Bose–Bose mixture on the triangular superlattice at filling 1/2 + 1/2

Each site of the infinite triangular superlattice (a triangular lattice with A on one of its three sublattices and B on the others) holds any number of bosons a and b, with n = n_a + n_b. An A site (1/3 of all) has 6 AB bonds, and a B site has 3 AB bonds and 3 BB bonds.
H = −Σ_AB K_ij − ½ Σ_BB K_ij + Σ u_i, with K_ij = a_i†a_j + ½b_i†b_j + h.c. and u = 10n_a(n_a − 1) + 10n_b(n_b − 1) + 30n_a n_b, to which B sites add 8n.
Bound e, the lowest energy per site at mean density ⟨n_a⟩ = 1/2 and ⟨n_b⟩ = 1/2.

Bounds and percentage ranges are rounded outwards (lower ends down, upper ends up), and the tail's coefficients down. Gaps and other percentages come from the printed numbers.

Anderson's bound writes H as a sum of overlapping cluster Hamiltonians h, each at least its lowest level. A chemical potential handles the density: replacing u by v = u − 15.93n_a − 17.6n_b shifts e by −16.765. Each h conserves N = Σ n, so small N can be diagonalized (levels at or near the minimum are rounded down, to certified floors). For the tail of large N, h is bounded by a sum of one-site floors, since K_ij ≤ κ_i + κ_j with κ = n_a + ½n_b, and minimizing over the composition gives u ≥ 10n² − 10n before the shift on B. Of the coefficients of n_a and n_b, the lower is used for n.
An AB bond, from A to B, has h = −K₁₂ + (1/6)v₁ + (2/9)v₂. On |0, ab⟩, |b, a⟩, |a, b⟩, |ab, 0⟩ it is [1247/450, −1/2, −1, 0; −1/2, −2113/450, 0, −1; −1, 0, −2873/600, −1/2; 0, −1, −1/2, −353/600]. For N = 0…3 the lowest levels, with their (N_a, N_b), are 0, −3.304 (1, 0), −5.3358 (0, 2), −5.332 (3, 0). For whole n the floor is (5/3)n² − 5.3217n ≥ 2n − 7.9768 on A and (20/9)n² − 4.9845n ≥ 2n − 5.0802 on B, so h ≥ 2N − 13.057, which is at least −5.057 from N = 4 on.
A BB bond has h = −½K₁₂ + (1/9)(v₁ + v₂). On |a, b⟩, |ab, 0⟩ (symmetrized) it is [−1753/900, −3/4; −3/4, 1247/900]. For N = 0…2 the lowest levels, with their (N_a, N_b), are 0, −1.381 (1, 0), −2.2407 (0, 2). For whole n the floor is (10/9)n² − 2.4923n ≥ 0.7n − 2.0812 on each end, so h ≥ 0.7N − 4.1624, which is at least −2.0624 from N = 3 on.
So e ≥ 16.765 + 2 × (−5.3358) − 2.2407 ≥ 3.852.

Trial states bound e from above. The best Gutzwiller product of one-site states that was found without phase separation has probabilities P(0), P(1), … ≈ 0.011, 0.923, 0.066, <0.001, … with |⟨a⟩| = 0.36 and |⟨b⟩| = 0.22 on A, and 0.041, 0.946, 0.013, <0.001, … with |⟨a⟩| = 0.26 and |⟨b⟩| = 0.22 on B. From its unrounded amplitudes, on-site energy 5.852 and hopping −0.56 give e ≤ 5.292. Products of clusters of 2 sites, holding 1/6 of the AB bonds and 1/6 of the BB bonds, give 5.256. Those of 3 sites, holding 1/3 of the AB bonds and 1/3 of the BB bonds, give 5.207. Separating the species, each at density 1, in a cluster product and a Mott state dressed with particle–hole pairs, gives 1/2 × 4.575 + 1/2 × 5.206, or e ≤ 4.891.

In the table, a cluster's bonds first have equal weights within a class, each with its share of its ends. Then each u, n_a, n_b and bond gets its own weight. The chemical potential is optimized for every entry. Sectors up to the listed N are certified one by one, on symmetric states, which hold the lowest level by Perron–Frobenius. Gaps from the reweighted bounds to 4.891 are relative to T = 1.45, the size of the retained hopping energy in the phase-separated state.
clusters | sites | N ≤ | states in the largest sector | e ≥ (equal) | e ≥ (reweighted) | gap | seconds
bonds | 2, 2 | 18 | 100 | 3.856 | 3.968 | 64% | 3
pairs of adjacent bonds of one class | 3, 3, 3 | 7 | 78 | 4.150 | 4.326 | 39% | 1
triangles | 3 | 7 | 78 | 4.225 | 4.225 | 46% | 0.2
two triangles on one bond | 4, 4 | 8 | 653 | 4.415 | 4.475 | 29% | 3

Once averaged over the lattice's symmetries, a state has the same ⟨n⟩, ⟨u⟩ and ⟨K⟩ throughout each class, and reweighting exploits that. The optimum of the equally weighted two triangles on one bond has these uncertified averages:
part | averages | its best share of the class's u or K
α: 1 A site of degree 3 | ⟨n⟩ = 1.17, ⟨u⟩ = 4.27 | 0.02
β: 1 B site of degree 3 | ⟨n⟩ = 0.94, ⟨u⟩ = 8.52 | <0.01
γ: 2 B sites of degree 2 | ⟨n⟩ = 0.94, ⟨u⟩ = 8.39 | 0.01
1 AB bond α–β | ⟨K⟩ = 1.21 | <0.01
2 AB bonds α–γ | ⟨K⟩ = 1.20 | 0.01
2 BB bonds β–γ | ⟨K⟩ = 0.93 | <0.01
δ: 2 A sites of degree 2 | ⟨n⟩ = 1.04, ⟨u⟩ = 1.03 | 0.98
ε: 2 B sites of degree 3 | ⟨n⟩ = 0.96, ⟨u⟩ = 8.01 | 0.99
4 AB bonds δ–ε | ⟨K⟩ = 0.42 | 0.99
1 BB bond ε–ε | ⟨K⟩ = 0.32 | 1.00
After reweighting, ⟨u⟩ = 2.19 on A sites, ⟨u⟩ = 8.33 to 8.40 on B sites, ⟨K⟩ = 0.76 on AB bonds and ⟨K⟩ = 0.65 on BB bonds. Leaving the weights of n, of u or of the bonds unoptimized gives 4.435, 4.447 or 4.453. With all weights free, also making equivalent sites agree on every P(n) up to n = 4 adds nothing visible. Thus 4.475 ≤ e ≤ 4.891, and the Gutzwiller bound is too high by 27% to 57% of T.

With the hopping scaled by s, using reweighted two triangles on one bond:
s | e ≥ | Gutzwiller e ≤
1/4 | 5.291 | 5.334
1/2 | 5.149 | 5.334
3/4 | 4.878 | 5.334
5/4 | 3.962 | 5.058
3/2 | 3.367 | 4.677
2 | 2.007 | 3.635
As e is concave in s, the true hopping energy at s = 1 is at least (2.007 − 4.891)/1 = −2.884 and at most (4.891 − 5.291)/0.75 < −0.533.